One qubit and three modes with rotating-wave, transverse and longitudinal coupling

With Pauli matrices X, Y, Z and untruncated oscillators a, b and c, in units of a's quantum,
H = 1.5Z + a†a + 1.5b†b + c†c + [(0.4X − 0.4iY)a† + h.c.] + 0.6X(b + b†) + 0.8Z(c + c†).
Bound the ground energy E from below, by sums of squares and by constraints on the ground state's moments.

Bounds are rounded outwards (lower ones down, upper ones up). Gaps and percentages come from the printed numbers, unless stated otherwise.

H is real and commutes with Z(−1)^(a†a + b†b). A Ritz state with up to 10 quanta gives E ≤ −2.19781759, which is S ≈ 0.698 below the uncoupled level at −1.500. Dropping the squares A†A with A = 0.4X − 0.4iY + a, 1.5A†A with A = 0.4X + b and A†A with A = 0.8Z + c leaves −1.2 + 1.18Z, so E ≥ −2.3800, a gap of 0.26 S.

Any other squares A†A may be dropped too, if what remains acts on the qubit alone. Letting A combine a, a†, b, b†, c, c† and qubit operators of the same symmetry gives −2.2312, closing 82% of that gap. Further terms in A, the best pair first, with the runners-up in brackets:
iYc and iYc†: −2.2051, 96% closed (in their place, the pair with Xc would reach about −2.2065 and that with iYb −2.2093).
Xc and Xc†: −2.1991, 99% closed (in their place, the pair with Zb would reach about −2.2030 and that with Xb −2.2049).
Zb and Zb†: −2.19811, 99.8% closed (in their place, the pair with Za would reach about −2.19876 and that with iYa −2.19903).

Pruned and rounded, such a certificate is H = R + Σ Qᵢⱼvᵢ†vⱼ, with Q positive semidefinite and given by its lower triangle:
v = (X, iY, a, b, Zb, Zb†, Xc, Xc†, iYc, iYc†),
Q = [0.575; −0.685, 1.453; 0.4, −0.4, 1; 0.178, −0.065, 0, 0.731; −0.043, 0.197, 0, 0, 0.723; −0.108, 0.225, 0, 0, 0, 0.046; 0.048, −0.487, 0, −0.013, −0.041, −0.093, 0.486; 0.142, −0.281, 0, 0.028, −0.046, −0.052, 0.087, 0.066; 0.114, −0.47, 0, −0.011, −0.039, −0.056, 0.065, 0.087, 0.381; −0.146, 0.28, 0, −0.047, 0.028, 0.052, −0.087, −0.065, −0.087, 0.067].
Expanding reproduces H's terms with oscillators, for example:
Xa: 0.4
iYa: 0.4
Xb: 0.178 + 0.197 + 0.225 = 0.6
Zc: −0.114 + 0.146 + 0.487 + 0.281 = 0.8
a†a: 1
b†b: 0.731 + 0.723 + 0.046 = 1.5
c†c: 0.486 + 0.066 + 0.381 + 0.067 = 1
c: 0.048 + 0.142 − 0.47 + 0.28 = 0
iYb: 0.043 − 0.108 + 0.065 = 0
c²: 0.087 − 0.087 = 0
What remains is R = −2.207, so E ≥ −2.207. This short version closes 95% of the first gap.

Allowing every A that is linear in the oscillators is the same as minimizing ⟨H⟩ over moments of degree 2 with all ⟨A†A⟩ ≥ 0, and gives −2.19803. An eigenstate also has ⟨[H, O]⟩ = 0, which that optimum violates. Of the most violated cases, these four gain most, with shares from unrounded bounds:
[H, Xb] = −0.6 − 1.5Xb + 3iYb + 0.8(Zab − Za†b) + 1.6i(Ybc + Yc†b) has the mean 0.0014. Imposed alone, it closes under 1% of what is left.
[H, iYb] = −0.6Z + 3Xb − 1.5iYb − 0.8(Zab + Za†b) − 1.2(Zb² + Zb†b) + 1.6(Xbc + Xc†b) has the mean −6.9e-4. Imposed alone, it closes under 1% of what is left.
[H, Xa] = −0.4 − 0.4Z − Xa + 3iYa + 0.8(Za² − Za†a) + 1.6i(Yac + Yc†a) has the mean 6.6e-4. Imposed alone, it closes under 1% of what is left.
[H, Zc] = −0.8 − Zc − 0.8(Xac − Xa†c) − 0.8i(Yac + Ya†c) − 1.2i(Ybc + Yb†c) has the mean 2.1e-4. Imposed alone, it closes under 1% of what is left.
A ground state has ⟨O†[H, O]⟩ ≥ 0 as well, since O cannot lower its energy. The cases that limit the fourth moments are
O = a²: ⟨0.8Xa†²a − 0.8iYa†²a + 2a†²a²⟩ ≤ 0.
O = ab: ⟨0.6Xa†b†a + 0.4Xa†b†b − 0.4iYa†b†b + 2.5a†b†ab⟩ ≤ 0.
O = ac: ⟨0.8Za†c†a + 0.4Xa†c†c − 0.4iYa†c†c + 2a†c†ac⟩ ≤ 0.
O = b²: ⟨1.2Xb†²b + 3b†²b²⟩ ≤ 0.
O = bc: ⟨0.8Zb†c†b + 0.6Xb†c†c + 2.5b†c†bc⟩ ≤ 0.
O = c²: ⟨1.6Zc†²c + 2c†²c²⟩ ≤ 0.

In the table O runs over the products whose commutator fits the degree, and ⟨Oᵢ†[H, Oⱼ]⟩ is a positive matrix.
constraints | moments | lower bound | gap/S | time
degree 2: squares | 31 | −2.19803 | 3.0e-4 | 8 ms
and [H, O] | 31 | −2.19798 | 2.3e-4 | 8 ms
and O†[H, O] | 31 | −2.19798 | 2.3e-4 | 10 ms
degree 4: squares alone | 219 | −2.19803 | 3.0e-4 | 70 ms
and O†[H, O] for O = a², ab, ac, b², bc, c² | 219 | −2.1978246 | 1.0e-5 | 90 ms
and [H, O] | 219 | −2.1978221 | 6.5e-6 | 0.1 s
and O†[H, O] | 219 | −2.19781760* | 1.4e-8 | 0.2 s
*Proved, but the solver was too inaccurate to tell whether these constraints give more.
Squares of degree 4 alone gain nothing, as their quartic terms cannot cancel. The solver's residuals are bounded with the ground state's ‖aᵏψ‖ ≤ 0.8ᵏ, ‖bᵏψ‖ ≤ 0.4ᵏ and ‖cᵏψ‖ ≤ 0.8ᵏ, which follow from taking those powers for O. Maximizing ⟨H⟩ under the last row's constraints gives E ≤ −2.1978175 with no trial state.

With ⟨H⟩ held below the Ritz bound, the sixth row encloses these moments of the equal mixture of ground states:
moment | first row's optimum (uncertified) | proved
⟨Z⟩ | −0.980 | [−0.9805, −0.9804]
⟨Xa⟩ | −0.007 | [−0.0070, −0.0068]
⟨iYa⟩ | 3e-4 | [0.0004, 0.0005]
⟨Xb⟩ | −0.100 | [−0.1000, −0.0999]
⟨Zc⟩ | −0.774 | [−0.7736, −0.7735]
⟨a²⟩ | 0.003 | [0.0029, 0.0030]
⟨a†a⟩ | 0.001 | [0.0010, 0.0011]
⟨b†b⟩ | 0.013 | [0.0124, 0.0125]
⟨c†c⟩ | 0.616 | [0.6158, 0.6159]